Six impenetrable particles of unequal masses

Point particles of masses 4, 1, 1, 3, 3 and 6 keep that order in a hard box of length 1. H = −Σ(1/mᵢ)∂ᵢ², and ψ vanishes at every contact, so this is a billiard in a 6-simplex. Bound its ground energy E, in units of π².

Bounds are rounded outwards (lower ones down, upper ones up). Percentages come from the printed bounds.

Equal masses m are free fermions with E = 91/m, and adding mass lowers E, so 91/6 ≤ E ≤ 91.

Let s₀, …, s₆ be the gaps. Their product φ is positive, and its local energy Hφ/φ, whose minimum is a lower bound (Barta), is 1/(2s₀s₁) + 2/(s₁s₂) + 2/(s₂s₃) + 2/(3s₃s₄) + 2/(3s₄s₅) + 1/(3s₅s₆). Apply AM–GM with the weights (5, 8, 8, 4, 5, 5)/35. The resulting monomial is least at s = (5, 13, 16, 12, 9, 10, 5)/70, so π²E ≥ 8×35³/(5¹⁰·8¹⁶·9⁹·10¹⁰·12¹⁶·13¹³·15⁵·16¹⁶·20⁵·30⁵)^(1/35), or E ≥ 23.70.

Dropping the kinetic energy of every (k + 1)-th particle turns it into a wall that may stand anywhere. A block between walls costs e/length², and by Hölder the blocks together cost at least (Σ∛e)³. Unequal blocks are triangles and tetrahedra, certified by finite elements. Their e and all cube roots are rounded down.

k | frozen particles | blocks' masses and e | cost
1 | 1, 3, 5 | (1) 1; (3) 1/3; (6) 1/6 | (1 + 0.693 + 0.550)³ ≥ 11.28
1 | 2, 4, 6 | (4) 1/4; (1) 1; (3) 1/3 | (0.629 + 1 + 0.693)³ ≥ 12.51
2 | 1, 4 | (1, 1) 5; (3, 6) 1.214 | (1.709 + 1.066)³ ≥ 21.36
2 | 2, 5 | (4) 1/4; (1, 3) 3.111; (6) 1/6 | (0.629 + 1.459 + 0.550)³ ≥ 18.35
2 | 3, 6 | (4, 1) 2.812; (3, 3) 5/3 | (1.411 + 1.185)³ ≥ 17.49
3 | 1, 5 | (1, 1, 3) 10.12; (6) 1/6 | (2.163 + 0.550)³ ≥ 19.96
3 | 2, 6 | (4) 1/4; (1, 3, 3) 7.330 | (0.629 + 1.942)³ ≥ 16.99
3 | 3 | (4, 1) 2.812; (3, 3, 6) 3.752 | (1.411 + 1.553)³ ≥ 26.03
3 | 4 | (4, 1, 1) 9.474; (3, 6) 1.214 | (2.115 + 1.066)³ ≥ 32.18

Each particle moves in k of its k + 1 rows, so E ≥ 11.28 + 12.51 ≥ 23.79, E ≥ (21.36 + 18.35 + 17.49)/2 ≥ 28.60 and E ≥ (19.96 + 16.99 + 26.03 + 32.18)/3 ≥ 31.72. From above, try Πsᵃ, with a power a for each gap.

gap | adjacent Σ1/m | a | Σ(1/m)/(2a − 1) | mean s
s₀ | 1/4 | 1 | 1/4 | 3/27.5 = 0.109
s₁ | 1/4 + 1 = 5/4 | 7/4 | 1/2 | 4.5/27.5 = 0.164
s₂ | 1 + 1 = 2 | 2 | 2/3 | 5/27.5 = 0.182
s₃ | 1 + 1/3 = 4/3 | 7/4 | 8/15 | 4.5/27.5 = 0.164
s₄ | 1/3 + 1/3 = 2/3 | 3/2 | 1/3 | 4/27.5 = 0.145
s₅ | 1/3 + 1/6 = 1/2 | 5/4 | 1/3 | 3.5/27.5 = 0.127
s₆ | 1/6 | 1 | 1/6 | 3/27.5 = 0.109

With Σ(2a + 1) = 27.5 and the fourth column's sum, Dirichlet's integral gives π²E ≤ 26.5×25.5×(167/60)/4. A polynomial factor improves on it:

degree | terms | E ≤ | excess over 32.18 | time
0 | 1 | 47.65 | 48% | 6 ms
1 | 7 | 46.24 | 44% | 6 ms
2 | 28 | 43.47 | 35% | 8 ms
3 | 84 | 42.12 | 31% | 20 ms

So 32.18 ≤ E ≤ 42.12, where the lower bound is the cost of freezing particle 4, since each row is a bound by itself. The last trial state has the mean gaps (0.102, 0.171, 0.199, 0.175, 0.139, 0.124, 0.090).